Binary alloy on the spinel cation lattice, with V₁, V₂, V₄, W and ε_A

The infinite spinel cation lattice has sites (1,1,−3), (3,−1,−1) of type A and (0,0,0), (2,2,0), (2,0,2), (0,2,2) of type B, repeated with periods (4,4,0), (4,0,4) and (0,4,4), with metric R² = x² + y² + z². Each site has an occupation n = 0 or 1, and H = Σ V nᵢnⱼ + Σ W nᵢnⱼnₖ, counting each pair once, with couplings labelled by symmetry class. A solute atom also costs ε_A on type A. A solute atom has n = 1, and a host atom n = 0. W acts on every image of the triangle (0,0,0), (−3,1,1), (0,2,2) (2 per site).

class | R² | example | pairs per site
1 | 8 | (0,0,0) to (2,2,0), B–B | 2
2 | 11 | (−3,1,1) to (0,0,0), A–B | 4
4 | 24 | (0,0,0) to (4,−2,2), B–B | 4

Bound the least energy per site E₀ at each concentration θ from 0 to 1, for (V₁, V₂, V₄, W, ε_A) = (3, 1, −2, −1, 2), (5, 2, 1, 2, 2), (4, 2, 1, 1, 0) and (12, −5, 3, 3, 1).

With spatial averages θ = ⟨n⟩, P = ⟨nᵢnⱼ⟩ and T = ⟨nᵢnⱼnₖ⟩, the energy per site is E = 2V₁P₁ + 4V₂P₂ + 4V₄P₄ + 2WT + (1/3)ε_A θ_A. An inequality that holds in every state of a small cluster can be averaged over all the cluster's symmetry images. That makes it a linear constraint on these moments in any configuration, periodic or not. Below, a, b, c, … are the values on a cluster's sites, in order, and brackets give the classes of their pairs. Coexisting domains of two structures attain the chord between their points (θ, E). Kanamori's method proves a chord to be E₀ by writing E minus the chord as a sum of nonnegative terms. Overall θ = (θ_A + 2θ_B)/3.

For (3, 1, −2, −1, 2), E = (2/3)θ_A + 6P₁ + 4P₂ − 8P₄ − 2T. A search of periodic cells suggests these structures, with moments (θ_A, θ_B, P₁, P₂, P₄, T):
I: the pure host; (0, 0, 0, 0, 0, 0); θ = 0, E = 0
II: solute atoms only at (4,2,−2), (0,0,0), (−2,4,2), (2,−2,4), with periods (8,0,0), (0,8,0), (0,0,8) (24-site cell, space group P4₃32); (0, 1/4, 0, 0, 1/8, 0); θ = 1/6, E = −1
III: solute atoms only where 2x + y ≡ 0, 6 mod 8 (12-site cell, space group P4₁22); (0, 1/2, 1/6, 0, 1/3, 0); θ = 1/3, E = −5/3
IV: solute atoms only at (0,−2,−2), (4,2,−2), (2,4,−2), (−2,−2,0), (0,0,0), (4,4,0), (2,0,2), (0,2,2), (−2,4,2), (2,−2,4), (4,0,4), (−2,2,4), with periods (8,0,0), (0,8,0), (0,0,8) (24-site cell, space group P4₃32); (0, 3/4, 1/2, 0, 5/8, 0); θ = 1/2, E = −2
V: host atoms on type A and solute atoms on type B; (0, 1, 1, 0, 1, 0); θ = 2/3, E = −2
VI: the pure solute; (1, 1, 1, 1, 1, 1); θ = 1, E = 2/3

On the triangle a (0,0,0), b (2,2,0), c (4,−2,2) [types BBB; ab in class 1; ac, bc in 4], the integer N = a+b−c has ⟨N⟩ = θ_B and ⟨N²⟩ = 3θ_B + 2P₁ − 4P₄, so N(N−1) ≥ 0 gives L₁ = θ_B + P₁ − 2P₄ ≥ 0.
On the triangle a (0,0,0), b (−3,1,1), c (0,2,2) [types BAB; ab, bc in class 2; abc in T], ⟨ab(1−c) + bc(1−a)⟩ = 2P₂ − 2T, so L₂ = P₂ − T ≥ 0.
Chord I–II is exact, as E + 6θ = 4L₁ + 2L₂ + (8/3)θ_A + 2P₁ + 2P₂ ≥ 0.
On the regular tetrahedron a (0,0,0), b (2,2,0), c (2,0,2), d (0,2,2) [types BBBB; all pairs in class 1], N = a+b+c+d has ⟨N⟩ = 4θ_B and ⟨N²⟩ = 4θ_B + 12P₁, so (N−1)(N−2) ≥ 0 gives L₃ = 1 − 4θ_B + 6P₁ ≥ 0.
Chord II–III is exact, as E − (−4θ − 1/3) = 4L₁ + 2L₂ + (1/3)L₃ + 2θ_A + 2P₂ ≥ 0.
On the sites of L₃, N = a+b+c+d has ⟨N⟩ = 4θ_B and ⟨N²⟩ = 4θ_B + 12P₁, so (N−2)(N−3) ≥ 0 gives L₄ = 3 − 8θ_B + 6P₁ ≥ 0.
Chord III–IV is exact, as E − (−2θ − 1) = 4L₁ + 2L₂ + (1/3)L₄ + (4/3)θ_A + 2P₂ ≥ 0.
On (0,0,0), (2,2,0) [types BB; in class 1], L₅ = ⟨(1−a)(1−b)⟩ = 1 − 2θ_B + P₁ ≥ 0.
Chord IV–V is exact, as E + 2 = 4L₁ + 2L₂ + 2L₅ + (2/3)θ_A + 2P₂ ≥ 0.
On (0,0,0), (−3,1,1) [types BA; in class 2], L₆ = ⟨(1−a)(1−b)⟩ = 1 − θ_A − θ_B + P₂ ≥ 0.
Chord V–VI is exact, as E − (8θ − 22/3) = (26/9)L₁ + 2L₂ + (28/9)L₅ + 2L₆ + (20/9)(1 − P₄) ≥ 0.

The formation energies E − (2/3)θ are −10/9 (II), −17/9 (III), −7/3 (IV) and −22/9 (V). A linear program at fixed θ also bounds E₀, starting from the range that the one-site moments leave each term alone (Fréchet's inequalities). The table gives its bound at the θ of II, III, IV and V as larger clusters are admitted, and the worst gap there, relative to the 74/27 by which V beats a random arrangement with the same θ, which has E = 20/27.

θ | 1/6 | 1/3 | 1/2 | 2/3 | gap
each term alone (Fréchet) | −2 | −4 | −14/3 | −26/9 | 97%
plus L on ≤ 3 sites | −1 | −2 | −2 | −2 | 12%
plus L on ≤ 4 sites | −1 | −5/3 | −2 | −2 | 0

For (5, 2, 1, 2, 2), E = (2/3)θ_A + 10P₁ + 8P₂ + 4P₄ + 4T. The candidates are:
I: θ = 0, E = 0
VII: solute atoms only where x − y + z ≡ 4 mod 8 (6-site cell, space group R-3m); (0, 1/4, 0, 0, 0, 0); θ = 1/6, E = 0
VIII: solute atoms on type A and host atoms on type B; (1, 0, 0, 0, 0, 0); θ = 1/3, E = 2/3
IX: solute atoms only where x − y − z ≡ 3, 4, 5 mod 8 (6-site cell, space group R-3m); (1, 1/4, 0, 1/4, 0, 0); θ = 1/2, E = 8/3
X: host atoms only where z ≡ 0 mod 4 (6-site cell, space group Imma); (1, 1/2, 1/6, 1/2, 1/6, 1/6); θ = 2/3, E = 23/3
XI: host atoms only where x + y − z ≡ 4 mod 8 (6-site cell, space group R-3m); (1, 3/4, 1/2, 3/4, 1/2, 1/2); θ = 5/6, E = 47/3
VI: θ = 1, E = 80/3

Chord I–VII is exact, as E = (2/3)θ_A + 10P₁ + 8P₂ + 4P₄ + 4T ≥ 0.
On a (0,−2,−2), b (3,−1,−1), c (0,0,0), d (2,2,0), e (2,0,2) [types BABBB; ac, cd, ce, de in 1; ab, bc, bd, be in 2; ad, ae in 4], N = a+b+c+d+e has ⟨N⟩ = θ_A + 4θ_B and ⟨N²⟩ = θ_A + 4θ_B + 8P₁ + 8P₂ + 4P₄, so (N−1)(N−2) ≥ 0 gives L₇ = 1 − θ_A − 4θ_B + 4P₁ + 4P₂ + 2P₄ ≥ 0.
Chord VII–VIII is exact, as E − (4θ − 2/3) = (2/3)L₇ + (22/3)P₁ + (16/3)P₂ + (8/3)P₄ + 4T ≥ 0.
Chord VIII–IX is exact, as E − (12θ − 10/3) = (16/9)L₆ + (14/9)L₇ + (34/9)P₁ + (8/9)P₄ + 4T ≥ 0.
On (0,0,0), (−3,1,1), (0,2,2) [types BAB; ac in 1; ab, bc in 2; abc in T], ⟨a(1−b)(1−c) + c(1−a)(1−b)⟩ = 2θ_B − 2P₁ − 2P₂ + 2T, so L₈ = θ_B − P₁ − P₂ + T ≥ 0.
On the sites of L₇, N = a+b+c+d+e has ⟨N⟩ = θ_A + 4θ_B and ⟨N²⟩ = θ_A + 4θ_B + 8P₁ + 8P₂ + 4P₄, so (N−2)(N−3) ≥ 0 gives L₉ = 3 − 2θ_A − 8θ_B + 4P₁ + 4P₂ + 2P₄ ≥ 0.
Chord IX–X is exact, as E − (30θ − 37/3) = L₃ + 4L₆ + 4L₈ + 2L₉ + (4/3)(1 − θ_A) ≥ 0.
On the tetrahedron a (−2,−2,0), b (0,0,0), c (2,0,2), d (0,2,2) [types BBBB; ab, bc, bd, cd in 1; ac, ad in 4], N = a+b+c+d has ⟨N⟩ = 4θ_B and ⟨N²⟩ = 4θ_B + 8P₁ + 4P₄, so (N−2)(N−3) ≥ 0 gives L₁₀ = 3 − 8θ_B + 4P₁ + 2P₄ ≥ 0.
Chord X–XI is exact, as E − (48θ − 73/3) = L₄ + 12L₆ + 4L₈ + 2L₁₀ + (10/3)(1 − θ_A) ≥ 0.
On (0,0,0), (4,−2,2) [types BB; in class 4], L₁₁ = ⟨(1−a)(1−b)⟩ = 1 − 2θ_B + P₄ ≥ 0.
Chord XI–VI is exact, as E − (66θ − 118/3) = 14L₅ + 12L₆ + 4L₈ + 4L₁₁ + (28/3)(1 − θ_A) ≥ 0.
The formation energies E − (80/3)θ are −40/9 (VII), −74/9 (VIII), −32/3 (IX), −91/9 (X) and −59/9 (XI). At θ = 2/3 the linear program's bound, with Fréchet's inequalities always kept, drops from 23/3 to 7 without L₈. No other single L matters there.

For (4, 2, 1, 1, 0), E = 8P₁ + 8P₂ + 4P₄ + 2T. The candidates are:
I: θ = 0, E = 0
VIII: θ = 1/3, E = 0
IX: θ = 1/2, E = 2
X: θ = 2/3, E = 19/3
XI: θ = 5/6, E = 13
VI: θ = 1, E = 22

Chord I–VIII is exact, as E = 8P₁ + 8P₂ + 4P₄ + 2T ≥ 0.
Chord VIII–IX is exact, as E − (12θ − 4) = (8/3)L₆ + (4/3)L₇ + (8/3)P₁ + (4/3)P₄ + 2T ≥ 0.
Chord IX–X is exact, as E − (26θ − 11) = (1/3)L₃ + 2L₆ + 2L₈ + 2L₉ + (8/3)(1 − θ_A) ≥ 0.
Chord X–XI is exact, as E − (40θ − 61/3) = (1/3)L₄ + 10L₆ + 2L₈ + 2L₁₀ + (10/3)(1 − θ_A) ≥ 0.
Chord XI–VI is exact, as E − (54θ − 32) = 10L₅ + 10L₆ + 2L₈ + 4L₁₁ + 8(1 − θ_A) ≥ 0.
The formation energies E − 22θ are −22/3 (VIII), −9 (IX), −25/3 (X) and −16/3 (XI).

For (12, −5, 3, 3, 1), E = (1/3)θ_A + 24P₁ − 20P₂ + 12P₄ + 6T. The candidates are:
I: θ = 0, E = 0
IX: θ = 1/2, E = −14/3
X: θ = 2/3, E = −8/3
XI: θ = 5/6, E = 19/3
VI: θ = 1, E = 67/3

On the sites of L₆, L₁₂ = ⟨a(1−b)⟩ = θ_B − P₂ ≥ 0.
On the sites of L₇, N = a−b+c+d+e has ⟨N⟩ = −θ_A + 4θ_B and ⟨N²⟩ = θ_A + 4θ_B + 8P₁ − 8P₂ + 4P₄, so N(N−1) ≥ 0 gives L₁₃ = θ_A + 4P₁ − 4P₂ + 2P₄ ≥ 0.
Chord I–IX is exact, as E + (28/3)θ = (56/9)L₁₂ + (31/9)L₁₃ + (92/9)P₁ + (46/9)P₄ + 6T ≥ 0.
Chord IX–X is exact, as E − (12θ − 32/3) = L₃ + 6L₈ + (5/4)L₉ + (19/4)L₁₃ + (71/12)(1 − θ_A) ≥ 0.
Chord X–XI is exact, as E − (54θ − 116/3) = L₄ + 6L₈ + 6L₁₀ + 14L₁₂ + (53/3)(1 − θ_A) ≥ 0.
Chord XI–VI is exact, as E − (96θ − 221/3) = 30L₅ + 6L₈ + 12L₁₁ + 14L₁₂ + (95/3)(1 − θ_A) ≥ 0.
The formation energies E − (67/3)θ are −95/6 (IX), −158/9 (X) and −221/18 (XI). At θ = 2/3 the linear program's bound drops from −8/3 to −11/3 without L₈. No other single L matters there.

The searches whose results were kept took 1 s.